Gap at charge neutrality of a Dirac cone in a rectangular superlattice with plane group p2mg

In the infinite plane, H = σ·p + U + mσz with p = −i∇ and

U = 0.5 C₁ − 0.6 C₂
m = 0.5
C₁ = cos y
C₂ = sin x sin y

The coordinates are the phases of the reciprocal basis vectors b₁ and b₂, the second anticlockwise of the first, and energies are in units of ħ|b₁| times the cone's velocity. Reciprocal vectors G = (h, j) have integer entries, and |G|² = h² + 1.5j². Number the bands in order as …, −1, 1, …, continuing from the bare cones. Bound Δ = min E₁(k) − max E₋₁(k).

Bounds, including those on ‖W‖ and |k| below, are rounded outwards (lower ones down, upper ones up). Percentages and bounds on Δ come from the printed numbers.

Subdivision bounds the two entries of W = U + mσz: −0.29 ≤ 0.5 + 0.5 C₁ − 0.6 C₂ ≤ 1.29 and −1.29 ≤ −0.5 + 0.5 C₁ − 0.6 C₂ ≤ 0.29. So ‖W‖ ≤ 1.29.

H has no lowest level, so a truncated matrix A gives no bound by itself. In the window |E| < 0.78, and for |k| ≤ 0.791, an omitted wave keeps a margin d = |G| − 0.791 − 1.29 − 0.78. If every d is positive, the omitted block of H − E has an inverse between ±1/d, even while W is being switched on. So by the Schur complement, with N states kept, bands −1 and 1 lie between levels N/2 and N/2 + 1 of A − R and the same levels of A + R, where R = Σ W|p⟩⟨p|W/d over the omitted states. A bound counts only if it falls inside the window. Where a coarse search puts the edges:

states | least d | E₋₁ at Γ, in A | certified | E₁ at Γ, in A | certified
18 | (√4 − 0.791) − 2.07 ≈ −0.86 | −0.3983 | no bound | 0.3983 | no bound
42 | (√9 − 0.791) − 2.07 ≈ 0.14 | −0.3919 | [−0.3949, −0.3884] | 0.3919 | [0.3884, 0.3949]
102 | (√22 − 0.791) − 2.07 ≈ 1.83 | −0.39160 | [−0.39161, −0.39159] | 0.39160 | [0.39159, 0.39161]

In A, E₋₁ is too low with 18 or 42 states, and E₁ is too high with 18 or 42 states. The lattice's symmetries, with the spin turned to match and time reversed for each reflection, leave 1/4 of the zone, a quadrilateral with corners Γ = (0, 0), X = (1/2, 0), Y = (0, 1/2) and S = (1/2, 1/2).

k | bare cones | E₋₁ | E₁
Γ | 0, 0 | [−0.392, −0.391] | [0.391, 0.392]
X | −0.50, 0.50 | [−0.563, −0.562] | [0.562, 0.563]
Y | −0.61, 0.61 | [−0.580, −0.579] | [0.579, 0.580]
S | −0.79, 0.79 | [−0.673, −0.672] | [0.672, 0.673]

A is affine in k. On a triangle, the top Ritz value of A + R in the centre's states up to band −1 is convex, and so greatest at a corner. Six triangles give E₋₁ ≤ −0.348:

corners | top Ritz value there
Γ, (0, 1/4), (1/4, 1/4) | −0.348, −0.458, −0.485
Γ, (1/4, 0), (1/4, 1/4) | −0.359, −0.424, −0.475
(0, 1/4), Y, (1/4, 1/4) | −0.462, −0.564, −0.483
(1/4, 0), X, (1/4, 1/4) | −0.428, −0.539, −0.471
(1/4, 1/4), Y, S | −0.494, −0.542, −0.636
(1/4, 1/4), X, S | −0.495, −0.494, −0.636

For E₁, add to A − R a large multiple of the projector on the centre's states up to band −1. By its rank, the least eigenvalue is still at most the level that bounds E₁. That is concave, and so least at a corner. Six triangles give E₁ ≥ 0.348:

corners | least eigenvalue there
Γ, (0, 1/4), (1/4, 1/4) | 0.348, 0.458, 0.485
Γ, (1/4, 0), (1/4, 1/4) | 0.359, 0.424, 0.475
(0, 1/4), Y, (1/4, 1/4) | 0.462, 0.564, 0.483
(1/4, 0), X, (1/4, 1/4) | 0.428, 0.539, 0.471
(1/4, 1/4), Y, S | 0.493, 0.542, 0.636
(1/4, 1/4), X, S | 0.495, 0.493, 0.635

Conversely, E₋₁ ≥ −0.39161 at Γ and E₁ ≤ 0.39161 there too, so Δ ≤ 0.78322. The slack is the distance to that, as a share of its size. Now bisect the worst cell repeatedly, each half keeping its parent's bound if that is better.

triangles | max E₋₁ ≤ | min E₁ ≥ | Δ ≥ | slack | time
6 + 6 | −0.348 | 0.348 | 0.696 | 11% | 0.2 s
24 + 24 | −0.39149 | 0.39149 | 0.78298 | 0.031% | 1.1 s

So 0.78298 ≤ Δ ≤ 0.78322. Discarding the cells whose bounds rule them out puts the maximum within 0.02 of Γ and the minimum within 0.02 of Γ, up to symmetry.